The order of the low levels of BHe₂⁷⁺ (isosceles triangle with apex angle 120°, R = 0.8 bohr)

Two electrons move in the continuum around fixed nuclei: He(1) and He(2) are each a distance R from B, at an angle of 120°, where R = 0.8. In atomic units Ĥ = h₁ + h₂ + 1/r₁₂, with h = −∇²/2 − 2/r_He(1) − 5/r_B − 2/r_He(2). Energies omit the nuclear repulsion, 2·10/0.8 + 4/1.3856 ≈ 27.887. The point group is C2v, with He(1) at (0, 0.69, −0.22), B at (0, 0, 0.18) and He(2) at (0, −0.69, −0.22). Levels are numbered 1¹A₁, 2¹A₁, … in each sector. How much of their order can be proved?

Bounds are rounded outwards (lower ones down, upper ones up). Gaps come from the printed numbers.

The states of h below −3.1 are counted by the eigenvalues above 1 of its Birman–Schwinger kernel. Expanding that in 1518 Sturmians, with a bound on the rest, shows that eigenvalue number 15 is at most 0.943, so there are only 14: 7×a₁ + 3×b₂ + 3×b₁ + a₂. Gaussian orbitals |i⟩ approximate those, and 5×a₁ + 3×b₂ + a₂ + 2×b₁ more allow for correlation. Bounds on their residuals prove h ≥ Σ eᵢ|i⟩⟨i| − 3.1(1 − P), where P projects on all 25. These are the main ones used below, with their radius about the centre of charge, their mean inverse distance from each kind of centre (which shows where they sit) and their e:

orbital | √⟨r²⟩ | ⟨1/r_He(1)⟩ | ⟨1/r_B⟩ | e
1a₁ | 0.382 | 1.28 | 4.97 | −17.547
1b₂ | 0.818 | 1.73 | 1.46 | −8.881
2a₁ | 0.830 | 1.60 | 1.67 | −8.492
1b₁ | 0.871 | 1.04 | 1.50 | −7.017
3a₁ | 1.0 | 0.95 | 1.49 | −6.492
4a₁ | 1.2 | 1.07 | 0.97 | −4.809
2b₂ | 1.2 | 1.03 | 1.06 | −4.675
1a₂ | 1.4 | 0.89 | 0.88 | −4.296

Without repulsion a configuration has its bare energy, the sum of its e. A state with an electron outside P is only known to lie above −17.547 − 3.1 = −20.647, a ceiling on every bound from these orbitals. Bazley's projection restores part of the repulsion: by Cauchy–Schwarz, 1/r₁₂ is at least the operator that is (Q r₁₂ Q)⁻¹ on a set Q of configurations and 0 elsewhere, so that replacement lowers every level. Here Q holds all 625 products, and the true Ĥ in the same space gives upper bounds (9.7 s). Each gap is relative to the level's distance below the one-electron ion at −17.544.

level | leading configuration (uncertified) | its bare energy | lower | upper | gap
1¹A₁ | (1a₁)² 98% | −17.547 − 17.547 = −35.094 | −32.410 | −32.127 | 1.9%
1³B₂ | 1a₁ 1b₂ over 99% | −17.547 − 8.881 = −26.428 | −25.179 | −25.154 | 0.33%
1¹B₂ | 1a₁ 1b₂ 98% | −17.547 − 8.881 = −26.428 | −25.011 | −24.950 | 0.82%
1³A₁ | 1a₁ 2a₁ 99% | −17.547 − 8.492 = −26.039 | −24.833 | −24.808 | 0.34%
2¹A₁ | 1a₁ 2a₁ 97% | −17.547 − 8.492 = −26.039 | −24.581 | −24.471 | 1.6%
1³B₁ | 1a₁ 1b₁ 99% | −17.547 − 7.017 = −24.564 | −23.318 | −23.288 | 0.52%
1¹B₁ | 1a₁ 1b₁ 97% | −17.547 − 7.017 = −24.564 | −23.166 | −23.098 | 1.2%
2³A₁ | 1a₁ 3a₁ 98% | −17.547 − 6.492 = −24.039 | −22.893 | −22.865 | 0.53%
3¹A₁ | 1a₁ 3a₁ 97% | −17.547 − 6.492 = −24.039 | −22.741 | −22.661 | 1.6%
3³A₁ | 1a₁ 4a₁ 98% | −17.547 − 4.809 = −22.356 | −21.473 | −21.438 | 0.90%
4¹A₁ | 1a₁ 4a₁ 98% | −17.547 − 4.809 = −22.356 | −21.461 | −21.420 | 1.1%
2³B₂ | 1a₁ 2b₂ 99% | −17.547 − 4.675 = −22.222 | −21.297 | −21.243 | 1.5%
2¹B₂ | 1a₁ 2b₂ 96% | −17.547 − 4.675 = −22.222 | −21.267 | −21.196 | 1.9%
1³A₂ | 1a₁ 1a₂ over 99% | −17.547 − 4.296 = −21.843 | −21.025 | −20.983 | 1.2%
1¹A₂ | 1a₁ 1a₂ over 99% | −17.547 − 4.296 = −21.843 | −21.019 | −20.973 | 1.3%

The same calculation puts every other level at −20.854 or above, so exactly 8·1 + 7·3 = 29 states lie lower, counting each level's spin and spatial degeneracy. The proved order is 1¹A₁ < 1³B₂ < 1¹B₂ < 1³A₁ < 2¹A₁ < 1³B₁ < 1¹B₁ < 2³A₁ < 3¹A₁ < {3³A₁, 4¹A₁} < {2³B₂, 2¹B₂} < {1³A₂, 1¹A₂}, with overlapping enclosures in braces.

Separate Temple–Lehmann bounds with correlated Gaussians narrow 1¹A₁ to [−32.1410394, −32.1409812], 1³B₂ to [−25.1571690, −25.1570814], 1¹B₂ to [−24.956236, −24.956134], 2¹A₁ to [−24.48599, −24.48510] and 3¹A₁ to [−22.6784, −22.6753].

Where one configuration makes up at least half of both a triplet and a singlet of the same symmetry, the best of these enclosures test Hund's rule. The means are those of the pure configuration in each spin:

configuration | levels | ⟨r₁₂⟩ | ⟨1/r₁₂⟩ | singlet − triplet | lower level
1a₁ 1b₂ | 1³B₂, 1¹B₂ | 0.892, 0.813 | 1.30, 1.55 | [0.2008454, 0.2010350] | triplet
1a₁ 2a₁ | 1³A₁, 2¹A₁ | 0.919, 0.859 | 1.26, 1.62 | [0.32201, 0.34790] | triplet
1a₁ 1b₁ | 1³B₁, 1¹B₁ | 0.902, 0.830 | 1.31, 1.57 | [0.122, 0.220] | triplet
1a₁ 3a₁ | 2³A₁, 3¹A₁ | 0.982, 0.938 | 1.21, 1.47 | [0.1866, 0.2177] | triplet
1a₁ 4a₁ | 3³A₁, 4¹A₁ | 1.23, 1.23 | 0.940, 0.972 | [−0.023, 0.053] | undecided
1a₁ 2b₂ | 2³B₂, 2¹B₂ | 1.20, 1.18 | 0.999, 1.07 | [−0.024, 0.101] | undecided
1a₁ 1a₂ | 1³A₂, 1¹A₂ | 1.32, 1.32 | 0.875, 0.891 | [−0.036, 0.052] | undecided